Self-gravitating matter in 2D: 21 fermions with 6, 5, 5 and 5 in four internal states

In the 2D continuum, with ħ = G = m = 1, 21 fermions with 6, 5, 5 and 5 in four internal states have H = Σ pᵢ²/2 − Σ 1/rᵢⱼ, with 210 pairs. Bound the lowest energy E at zero total momentum.

Final and intermediate bounds are rounded outwards (lower ones down, upper ones up). Gaps come from the printed bounds.

1. Pairs. Since Σ pᵢ² = Σ (pᵢ − pⱼ)²/21, H is 2/21 of a sum over pairs of −∇² − 21/(2r), whose lowest even and odd levels are −441/4 and −49/4. Ignoring the Pauli principle, E ≥ −20·(441/4) = −2205.
The swaps of internal states sum to at least the total content (column − row) of the Young diagram with rows 6, 5, 5, 5, which is 15 + 5 + 0 − 5 = 15. So on average at least 225/2 pairs are odd in space, and E ≥ −(2/21)((195/2)(441/4) + (225/2)(49/4)) = −1155.

2. Each particle as a nucleus. Following Lévy-Leblond, H = Σᵢ Σⱼ (pⱼ²/40 − 1/(2rᵢⱼ)) over j ≠ i. For each i the other 20 are independent fermions with levels −5/(2n²), where n = 1/2, 3/2, 5/2, … has 1, 3, 5, … orbitals.
For 21 choices of i they fill the shells as 4, 12, 4, and Σ 1/n² = 4/(1/4) + 12/(9/4) + 4/(25/4) = 1648/75.
So E ≥ −(5/2)·(21·(1648/75)) = −1153.6.

3. A determinant. Fill the unit oscillator's orbitals, labelled by right and left circular quanta: (0,0) (1,0) (0,1) (2,0) (1,1) (0,2) for one internal state; (0,0) (1,0) (0,1) (2,0) (1,1) for three internal states. The pair distribution follows from the form factors ⟨a|e^(ik·r)|b⟩, quoted without e^(−x/2), where x = k²/2. Each mode contributes the Laguerre polynomial Lₙ(y) on the diagonal, and the squared modulus (m!/n!)y^(n−m)[Lₘ^(n−m)(y)]² between m < n quanta, with y = x/2.
The diagonal form factors sum to 21 − 13x + 13x²/8, whose square is 441 − 546x + 949x²/4 − 169x³/4 + 169x⁴/64.
Exchange removes the sum of all squared moduli, 6 + 4x² − x³ + x⁴/4 (one internal state) and 5 + 5x²/2 − x³/2 + 9x⁴/64 (each of three internal states).
Halving the rest, Σ⟨e^(ik·rᵢⱼ)⟩ = (210 − 273x + 903x²/8 − 159x³/8 + 63x⁴/64)e^(−x). By Fourier transformation, xʲe^(−x) adds to ⟨rˢ⟩ the Gaussian's value times (−s/2)(1 − s/2)…(j − 1 − s/2).
In Σ⟨1/rᵢⱼ⟩ the powers of x count as 1, 1/2, 3/4, 15/8, … times √(π/2), which gives (210 − 273/2 + 2709/32 − 2385/64 + 6615/1024)·√(π/2) ≥ 159.61.
No particle can lose a quantum, so the centre of mass is in its ground state, and the relative motion has the oscillator energy 26 + 20 = 46, half of it kinetic.
The best dilation gives E ≤ −159.61²/92 ≤ −276.9. Jensen's inequality with Σ⟨rᵢⱼ²⟩ = 966 would have given only −210³/(966·92) ≤ −104.2.

Result: −1153.6 ≤ E ≤ −276.9. Relative to the trial state's total binding, 276.9, the gaps are 696% (pairs), 317% (even and odd pairs) and 317% (Lévy-Leblond). As bosons in one Gaussian, the 21 would reach −(210·√(π/2))²/40 ≤ −1731.8, so the Pauli principle costs at least 578.2.

Second case. With ħ = G = m = 1, 21 fermions with 4, 4, 4, 3, 3 and 3 in six internal states have H = Σ pᵢ²/2 − Σ 1/rᵢⱼ, with 210 pairs.

1. Pairs. Since Σ pᵢ² = Σ (pᵢ − pⱼ)²/21, H is 2/21 of a sum over pairs of −∇² − 21/(2r), whose lowest even and odd levels are −441/4 and −49/4. Ignoring the Pauli principle, E ≥ −20·(441/4) = −2205.
The swaps of internal states sum to at least the total content (column − row) of the Young diagram with rows 4, 4, 4, 3, 3, 3, which is 6 + 2 − 2 − 6 − 9 − 12 = −21. So on average at least 189/2 pairs are odd in space, and E ≥ −(2/21)((231/2)(441/4) + (189/2)(49/4)) = −1323.

2. Each particle as a nucleus. Following Lévy-Leblond, H = Σᵢ Σⱼ (pⱼ²/40 − 1/(2rᵢⱼ)) over j ≠ i. For each i the other 20 are independent fermions with levels −5/(2n²), where n = 1/2, 3/2, 5/2, … has 1, 3, 5, … orbitals.
For 21 choices of i they fill the shells as 6, 14, and Σ 1/n² = 6/(1/4) + 14/(9/4) = 272/9.
So E ≥ −(5/2)·(21·(272/9)) = −4760/3 ≥ −1586.7.

3. A determinant. Fill the unit oscillator's orbitals, labelled by right and left circular quanta: (0,0) (1,0) (0,1) (1,1) for three internal states; (0,0) (1,0) (0,1) for three internal states. The squared form factors between different orbitals are x/2 for (0,0)(1,0), (0,0)(0,1); x²/4 for (0,0)(1,1), (1,0)(0,1); x/2 − x²/2 + x³/8 for (1,0)(1,1), (0,1)(1,1).
The diagonal form factors sum to 21 − 9x + 3x²/4, whose square is 441 − 378x + 225x²/2 − 27x³/2 + 9x⁴/16.
Exchange removes the sum of all squared moduli, 4 + x² + x⁴/16 (each of three internal states) and 3 + x² (each of three internal states).
Halving the rest, Σ⟨e^(ik·rᵢⱼ)⟩ = (210 − 189x + 213x²/4 − 27x³/4 + 3x⁴/16)e^(−x).
In Σ⟨1/rᵢⱼ⟩ the powers of x count as 1, 1/2, 3/4, 15/8, … times √(π/2), which gives (210 − 189/2 + 639/16 − 405/32 + 315/256)·√(π/2) ≥ 180.49.
No particle can lose a quantum, so the centre of mass is in its ground state, and the relative motion has the oscillator energy 18 + 20 = 38, half of it kinetic.
The best dilation gives E ≤ −180.49²/76 ≤ −428.6. Jensen's inequality with Σ⟨rᵢⱼ²⟩ = 798 would have given only −210³/(798·76) ≤ −152.7.

Result: −1323 ≤ E ≤ −428.6. Relative to the trial state's total binding, 428.6, the gaps are 414% (pairs), 209% (even and odd pairs) and 270% (Lévy-Leblond). As bosons in one Gaussian, the 21 would reach −(210·√(π/2))²/40 ≤ −1731.8, so the Pauli principle costs at least 408.8.